Is the CCSD density matrix that of any state? 4-pyrone (C₅H₄O₂) with C1–O1 at 1.8 Å, (8e, 8o)

The model geometry is planar C2v, with these bond lengths in Å: C1–O1 1.22; C1–C2, C1–C5 1.46; C2–C3, C4–C5 1.34; C3–O2, C4–O2 1.34; C2–H1, C5–H4 1.08; C3–H2, C4–H3 1.08. Angles: C5–C1–C2 112°, C3–C2–C1 121°, H1–C2–C1 118°, H2–C3–C2 124°. From there C1–O1 is set to 1.8 Å, the pieces moving rigidly. H is the Coulomb Hamiltonian of 8 electrons in the 8 natural orbitals of a ¹A₁ CASSCF/6-31G solution, with 21 inner orbitals (12 a₁, 1 b₁, 8 b₂) kept full. This finite model is defined by its integrals in double precision, and its lower bounds say nothing about the continuum.

Orbitals (C2v labels; main atomic weights):
1 (b₁): π(C–C); C2/C5 2p 54%, C1 2p 22%
2 (a₂): π(C2–C3, C4–C5); C3/C4 2p 53%, C2/C5 2p 47%
3 (a₁): σ(C1–O1); O1 2p 56%, C1 2p 31%
4 (b₁): π(C1–O1); O1 2p 66%, C1 2p 20%
5 (b₁): π*(C1–O1); C1 2p 41%, O1 2p 32%
6 (a₁): σ*(C1–O1); O1 2p 43%, C1 2p 34%
7 (a₂): π*(C2–C3, C4–C5); C2/C5 2p 53%, C3/C4 2p 47%
8 (b₁): π*(C–C, C–O); C2/C5 2p 43%, C3/C4 2p 35%

The determinant Φ with occupations |22220000⟩ lies at −340.9976 hartree. E is H's lowest singlet eigenvalue, in millihartree (mEh) from there, and −E will be called the correlation energy. Which positivity conditions do the CCSD moments break, and does that take the CCSD energy below E?

Energy bounds are rounded outwards (lower ones down, upper ones up), and the Hartree–Fock, MP2, CCSD and CCSD(T) energies towards E. The bounds' gaps, and the percentages that follow, come from the printed numbers.

⟨H⟩ is linear in the one- and two-electron density matrices (the moments), so its minimum under conditions that every state obeys is a lower bound, here certified in interval arithmetic. The minimizing moments are called the optimum. With annihilators a, occupations n = a†a and their total N, ⟨B†B⟩ ≥ 0 for any linear combination B of monomials aa (D), a†a† (Q) or a†a (G). For aaa (T1) or a†aa (T2), the three-electron terms cancel in ⟨B†B + BB†⟩ ≥ 0. The moments are spin-invariant, and obey the sum rules ⟨X(N − 8)⟩ = ⟨XS_z⟩ = 0 for X = 1 or a†a.

Full CI (492 ¹A₁ functions) gives a state Ψ with the leading weights |22220000⟩ 0.742, |22202000⟩ 0.087, |22111100⟩ 0.034, |22020200⟩ 0.027, |11220011⟩ 0.017, |20220020⟩ 0.011. Ψ proves E ≤ −219.44 and is numerically exact, so a lower bound's gap to that is its own slack. MP2, CCSD (iterated from the CISD amplitudes) and CCSD(T) are floating-point values for the same H, on the restricted Hartree–Fock solution that Φ relaxes to. Its HOMO–LUMO gap is 0.40 hartree. In mEh from Φ, it lies at −36.23, MP2 at −123.34, CCSD at −204.77 and CCSD(T) at −222.71.

The CCSD moments are symmetrized matrix elements between its left (Λ) and right states. They obey the sum rules and give its energy, but since the two states differ, squares need not be positive. Like the optima, they are uncertified. In this selection, n with no arrow counts both spins, and S is an orbital's spin.
rounded mean of | Ψ | CCSD | DQG+T1+T2 | DQG
n₁ | 1.933 | 1.938 | 1.931 | 1.918
n₂ | 1.911 | 1.919 | 1.909 | 1.904
n₃ | 1.870 | 1.888 | 1.860 | 1.852
n₄ | 1.714 | 1.838 | 1.715 | 1.700
n₅ | 0.288 | 0.168 | 0.288 | 0.302
n₆ | 0.131 | 0.114 | 0.141 | 0.151
n₇ | 0.092 | 0.083 | 0.094 | 0.105
n₈ | 0.061 | 0.054 | 0.061 | 0.070
a†₅↑a†₅↓a₄↓a₄↑ | −0.285 | −0.209 | −0.279 | −0.293
a†₆↑a†₆↓a₃↓a₃↑ | −0.189 | −0.168 | −0.195 | −0.205
a†₇↑a†₇↓a₂↓a₂↑ | −0.118 | −0.116 | −0.120 | −0.132
S₃·S₄ | −0.024 | −0.030 | −0.025 | −0.033
S₅·S₆ | −0.024 | −0.030 | −0.025 | −0.032

An eigenvalue is the least value of a condition's mean square over B with coefficients of norm 1. For the CCSD moments:
condition | eigenvalue | its operator B
D | −0.0043 | 0.89 a₅↓a₅↑ − 0.24 a₆↓a₆↑ + 0.20 a₄↓a₄↑ + 0.18 a₈↓a₅↑ − 0.18 a₈↑a₅↓ + …
Q | −0.0045 | 0.94 a†₄↑a†₄↓ − 0.22 a†₃↑a†₃↓ + 0.21 a†₅↑a†₅↓ − 0.10 a†₂↑a†₂↓ − 0.10 a†₁↑a†₁↓ + …
G | −0.013 | 0.48 a†₃↑a₆↑ + 0.48 a†₃↓a₆↓ + 0.48 a†₄↑a₅↑ + 0.48 a†₄↓a₅↓ + 0.10 n₇↑ + …
T1 | −0.0057 | 0.58 a₅↓a₅↑a₃↑ − 0.52 a₆↑a₅↑a₄↓ + 0.47 a₆↑a₅↓a₄↑ + 0.19 a₅↓a₄↑a₃↑ − 0.17 a₆↑a₅↑a₁↓ + …
T2 | −0.018 | 0.40 n₅↑a₄↑ + 0.35 a†₃↓a₆↓a₄↑ + 0.32 a†₄↓a₅↓a₄↑ + 0.31 a†₃↑a₆↑a₄↑ + 0.27 n₅↓a₄↑ + …

CCSD violates D, for example on orbitals 4 [π(C1–O1)] and 5 [π*(C1–O1)]. Take B₁ = a₄↓a₄↑ and B₂ = a₅↓a₅↑.
rounded mean of | Ψ | CCSD
B₁†B₁ = n₄↑n₄↓ | 0.8231 | 0.8849
B₂†B₂ = n₅↑n₅↓ | 0.1092 | 0.0483
B₁†B₂ = a†₄↑a†₄↓a₅↓a₅↑ | −0.2846 | −0.2091
In the last column the cross term's size exceeds the Cauchy–Schwarz limit √(0.8849×0.0483) = 0.2067. For B = B₁ + 4B₂, ⟨B†B⟩ = 0.8849 + 16×0.0483 − 8×0.2091 = −0.0151, against 0.2935 in Ψ.

CCSD violates Q, for example on orbitals 4 [π(C1–O1)] and 5 [π*(C1–O1)]. Take B₁ = a†₅↑a†₅↓ and B₂ = a†₄↑a†₄↓.
rounded mean of | Ψ | CCSD
B₁†B₁ = (1−n₅↑)(1−n₅↓) = 1 − n₅↑ − n₅↓ + n₅↑n₅↓ | 0.8209 | 0.8807
B₂†B₂ = (1−n₄↑)(1−n₄↓) = 1 − n₄↑ − n₄↓ + n₄↑n₄↓ | 0.1090 | 0.0474
B₁†B₂ = a₅↓a₅↑a†₄↑a†₄↓ = a†₄↑a†₄↓a₅↓a₅↑ | −0.2846 | −0.2091
In the last column the cross term's size exceeds the Cauchy–Schwarz limit √(0.8807×0.0474) = 0.2043. For B = B₁ + 4B₂, ⟨B†B⟩ = 0.8807 + 16×0.0474 − 8×0.2091 = −0.0337, against 0.2881 in Ψ.

CCSD violates G, for example on orbitals 2 [π(C2–C3, C4–C5)], 4 [π(C1–O1)], 5 [π*(C1–O1)] and 7 [π*(C2–C3, C4–C5)]. Take B₁ = a†₂↑a₅↓ and B₂ = a†₄↑a₇↓.
rounded mean of | Ψ | CCSD
B₁†B₁ = (1−n₂↑)n₅↓ = n₅↓ − n₂↑n₅↓ | 0.0107 | 0.0047
B₂†B₂ = (1−n₄↑)n₇↓ = n₇↓ − n₄↑n₇↓ | 0.0104 | 0.0025
B₁†B₂ = a†₅↓a₂↑a†₄↑a₇↓ = −a†₄↑a†₅↓a₇↓a₂↑ | −0.0042 | −0.0041
In the last column the cross term's size exceeds the Cauchy–Schwarz limit √(0.0047×0.0025) = 0.0034. For B = B₁ + B₂, ⟨B†B⟩ = 0.0047 + 0.0025 − 2×0.0041 = −0.0010, against 0.0127 in Ψ.

CCSD violates T1, for example on orbitals 3 [σ(C1–O1)], 5 [π*(C1–O1)] and 6 [σ*(C1–O1)]. Take B₁ = a₆↑a₅↓a₃↑ and B₂ = a₆↑a₅↑a₃↓ (braces are anticommutators).
rounded mean of | Ψ | CCSD
{B₁†, B₁} = n₃↑n₅↓n₆↑ + (1−n₃↑)(1−n₅↓)(1−n₆↑) = 1 − n₃↑ − n₅↓ − n₆↑ + n₃↑n₅↓ + n₃↑n₆↑ + n₅↓n₆↑ | 0.0109 | 0.0115
{B₂†, B₂} = n₃↓n₅↑n₆↑ + (1−n₃↓)(1−n₅↑)(1−n₆↑) | 0.0064 | 0.0057
{B₁†, B₂} = [n₆↑ + (1−n₆↑)]a†₃↑a†₅↓a₅↑a₃↓ = a†₃↑a†₅↓a₅↑a₃↓ | 0.0057 | 0.0090
In the last column the cross term's size exceeds the Cauchy–Schwarz limit √(0.0115×0.0057) = 0.0081. For B = 2B₁ − 3B₂, ⟨B†B + BB†⟩ = 4×0.0115 + 9×0.0057 − 12×0.0090 = −0.0107, against 0.0328 in Ψ.

CCSD violates T2, for example on orbitals 3 [σ(C1–O1)], 4 [π(C1–O1)], 5 [π*(C1–O1)], 6 [σ*(C1–O1)] and 8 [π*(C–C, C–O)]. Take B₁ = a†₃↓a₆↑a₄↑, B₂ = a†₆↓a₈↑a₆↑ and B₃ = a†₆↓a₆↑a₅↑.
rounded mean of | Ψ | CCSD
{B₁†, B₁} = (1−n₃↓)n₄↑n₆↑ + n₃↓(1−n₄↑)(1−n₆↑) = n₃↓ − n₃↓n₄↑ − n₃↓n₆↑ + n₄↑n₆↑ | 0.1377 | 0.0849
{B₂†, B₂} = n₆↑(1−n₆↓)n₈↑ + (1−n₆↑)n₆↓(1−n₈↑) | 0.0219 | 0.0248
{B₃†, B₃} = n₅↑n₆↑(1−n₆↓) + (1−n₅↑)(1−n₆↑)n₆↓ | 0.0068 | 0.0059
{B₁†, B₂} = −[n₆↑ + (1−n₆↑)]a†₄↑a†₆↓a₈↑a₃↓ = −a†₄↑a†₆↓a₈↑a₃↓ | −0.0052 | −0.0058
{B₁†, B₃} = [n₆↑ + (1−n₆↑)]a†₄↑a†₆↓a₅↑a₃↓ = a†₄↑a†₆↓a₅↑a₃↓ | 0.0173 | 0.0220
{B₂†, B₃} = −[n₆↑(1−n₆↓) − (1−n₆↑)n₆↓]a†₈↑a₅↑ = −(n₆↑ − n₆↓)a†₈↑a₅↑ | 0.0037 | 0.0046
For B = B₁ + B₂ − 3B₃, the last column gives ⟨B†B + BB†⟩ = 0.0849 + 0.0248 + 9×0.0059 − 2×0.0058 − 6×0.0220 − 6×0.0046 = −0.0084, against 0.0844 in Ψ.

The lower bounds L are:
conditions | L | gap over −E | seconds
DQ | −1416.42 | 545% | 0.2
DQG | −242.85 | 11% | 0.2
DQG+T1 | −228.44 | 4.1% | 0.5
DQG+T1+T2 | −222.50 | 1.4% | 2.4
Each comes with an identity ⟨H⟩ − L = a sum of squares, which holds for any moments that obey the sum rules. Split by condition, the certificates found give, in mEh:
certificate | moments | D | Q | G | T1 | T2 | rounding | ⟨H⟩ − L
DQ | Ψ | 543.58 | 653.39 | – | – | – | 0.01 | 1196.98
DQ | CCSD | 544.52 | 667.13 | – | – | – | 0.00 | 1211.65
DQG | Ψ | 2.05 | 3.41 | 17.94 | – | – | 0.01 | 23.41
DQG | CCSD | 2.66 | 6.09 | 29.33 | – | – | 0.00 | 38.08
DQG+T1 | Ψ | 0.76 | 0.66 | 4.81 | 2.76 | – | 0.01 | 9.00
DQG+T1 | CCSD | 1.52 | 1.40 | 17.62 | 3.14 | – | −0.01 | 23.67
DQG+T1+T2 | Ψ | 0.04 | 0.08 | 1.46 | 0.06 | 1.41 | 0.01 | 3.06
DQG+T1+T2 | CCSD | 0.39 | 0.76 | 7.86 | 0.21 | 8.52 | −0.01 | 17.73

CCSD is at least 14.67 mEh above E (about 6.7% of −E), although no state has its moments. Only DQG+T1+T2 shows that CCSD(T) is below E, and puts it at least 0.21 mEh below (about 0.096% of −E). MP2 is at least 96.10 mEh above E (about 44% of −E).